Delsarte–Yudin and Cohn–Woo three-point bounds for 37 axes on ℝP⁵ with the Coulomb repulsion 1/r

N = 37 undirected axes in ℝ⁶ act as classical particles. Two at an angle θ have the distance r = sin θ. The energy E sums 1/r over all 666 pairs, and E₀ is its minimum.

Bounds are rounded outwards (lower ones down, upper ones up). The percentages that pairs and triples leave or close come from the printed bounds.

With t = cos²θ, a pair has f(t) = 1/(1 − t)^(1/2). The zonal polynomials of ℝP⁵ are P₁ = (6t − 1)/5, P₂ = (80t² − 48t + 3)/35, P₃ = (112t³ − 120t² + 30t − 1)/21, P₄ = (2304t⁴ − 3584t³ + 1680t² − 240t + 5)/165, … By the addition theorem, each structure factor S_k = 1 + (2/37) Σ_pairs P_k(t) is a sum of squares. For h = Σ c_k P_k,
E = 684.5 c₀ − 18.5 h(1) + Σ_pairs (f − h) + 18.5 Σ_(k≥1) c_k S_k,
so E₀ ≥ 684.5 c₀ − 18.5 h(1) if h ≤ f and c₁, c₂, … ≥ 0.

Where should h touch f? The uniform moments are ⟨t^j⟩ = 1/6, 1/16, 1/32, … If S₁ to S_m vanished, a particle's 36 partners would have Σ t^j = 37⟨t^j⟩ − 1 = 31/6, 21/16, 5/32, … up to j = m. Rule m, the Gauss or Radau quadrature for these sums, puts w partners at each root t of a polynomial. As f's derivatives are nonnegative, its Hermite interpolant there is an h ≤ f. Each has c_k ≥ 0, and proves E₀ ≥ 18.5 Σ w f. The last column is the rule's own 1 + Σ w P_(m+1)(t), which no real configuration can make negative. All entries are calculated from the unrounded t and w.
m | polynomial | t (w) | f(t) | lower bound | S_(m+1)
1 | 216t − 31 | 0.144 (36) | 1.081 | 719.63 | −1.3
2 | t(248t − 63) | 0 (15.66), 0.254 (20.34) | 1.000, 1.158 | 725.380 | 0.94
At m = 3, 1280t² + 72t − 57 has a root outside (0, 1). Rule 2 has S₄ = 1.9, S₅ = 0.099, S₆ = 1.4, S₇ = 0.99, S₈ = 0.89, and nothing negative up to k = 14, so by duality those degrees add nothing.

For an explicit h of degree 2, round the nodes to 0, 0.25, 0.25 (doubled where h is tangent). Calculated unrounded and shown to 7 decimals, f's divided differences are
order 0: 1, 1.1547005, 1.1547005
order 1: 0.6188022, 0.7698004
order 2: 0.6039928
h = 1 + 0.6188022t + 0.6039928t(t − 0.25)
= 1 + 0.4678039t + 0.6039928t²
= 1.1157169 + 0.691833 P₁ + 0.2642469 P₂.
Here f − h = t(t − 0.25)² f⁽³⁾(ξ)/6 ≥ 0, h(1) = 2.0717968 and E₀ ≥ 725.37.

Could real particles follow rule 2? Call its shells A, B. The polynomials ℓ_a = Σ ℓ_ak P_k that are 1 on shell a and 0 on the others are 0.3439 − 3.2804 P₁, 0.6561 + 3.2804 P₁. Sums of their products would be uniform averages, so a pair in shell c, at t, would carry 37 Σ ℓ_ak ℓ_bk P_k(t)/n_k − ℓ_a(1)δ_bc − ℓ_b(1)δ_ac triangles with the other sides a and b, where n_k = 1, 20 counts harmonics. The table uses the unrounded t and ℓ.
ab on c | Gram determinant (best signs) | count
AA on A | 1 | 6.268
AB on A | 0.746 | 8.394
BB on A | 0.492 | 11.945
AA on B | 0.746 | 6.463
AB on B | 0.492 | 9.198
BB on B | 0.494 | 10.141
The counts aren't all integers.

For three distinct particles x, y, z let u = x·y, v = x·z, p = y·z − uv and q = (1 − u²)(1 − v²). The zonal polynomials of the azimuths about x become Q₀ = 1, Q₁ = p, Q₂ = (5p² − q)/4, Q₃ = (7p³ − 3pq)/4, Q₄ = (21p⁴ − 14p²q + q²)/8, Q₅ = (33p⁵ − 30p³q + 5pq²)/8, … Averaged over triples, for i, j of the parity of k, M_k[i, j] = 35⟨u^i v^j Q_k⟩ + ⟨u^(i+j) (1 − u²)^k⟩ is positive semidefinite, by the same addition theorem, and the Gram determinant requires q ≥ p². A semidefinite program adds this up to total degree D, and interval arithmetic verifies its bound (D = 24 lost precision and is left out).
D | moments | nearest shells t (w) with w > 0.06, uncertified | lower bound | seconds
8 | 14 | 0 (15.7), 0.25 (20.3) | no gain | 0.1
12 | 33 | 0 (15.5), 0.07 (0.3), 0.25 (20.1), 0.33 (0.1) | 725.391 | 0.3
16 | 63 | 0.0002 (15.3), 0.07 (0.5), 0.18 (0.6), 0.26 (19.5) | 725.404 | 0.95
20 | 107 | 0.0005 (15.5), 0.16 (1), 0.26 (19.4), 0.35 (0.1) | 725.409 | 4.5

The best of 1000 numerical descents has, numerically, 3 kinds of site (20 + 16 + 1). Its pairs lie at t = 0 (×250), 0.006 (×40), 0.212 (×80), 1/4 (×120), 0.270 (×160), 0.325 (×16), where f = 1.000, 1.003, 1.126, 1.155, 1.170, 1.217 (at the unrounded t). Its verified energy gives 725.409 ≤ E₀ ≤ 725.532. Random positions average 753.76, so the correlation energy (the amount that the upper bound saves) is 28.23. Pairs alone leave 0.54% of the correlation energy. Triples close 0% of that at D = 8, 7.2% at D = 12, 15.8% at D = 16 and 19.1% at D = 20, leaving 0.44%.

At D = 16 the gain over pairs (uncertified) falls to 87% without q ≥ p², 45% without M₁, under 1% without M₂, 49% without M₃, 81% without M₄ and 73% without M₅. It stays above 95% without M₀. These tests don't cover the other constraints. At D = 20, S₁ to S₄ are 0, 0.00021, 0.96, 1.9 in the relaxed optimum (where 0 means under 10⁻⁴) and 4.3×10⁻⁵, 0.019, 0.94, 1.8 in the trial. On the trial, the certificate's slack comes from M₂ (50%), M₃ (23%), M₅ (13%), penalized triangles (7%) and smaller terms (7%). No pair's slack can exceed the gap, so interval bounds on it show that a ground state has every r ≥ 0.29.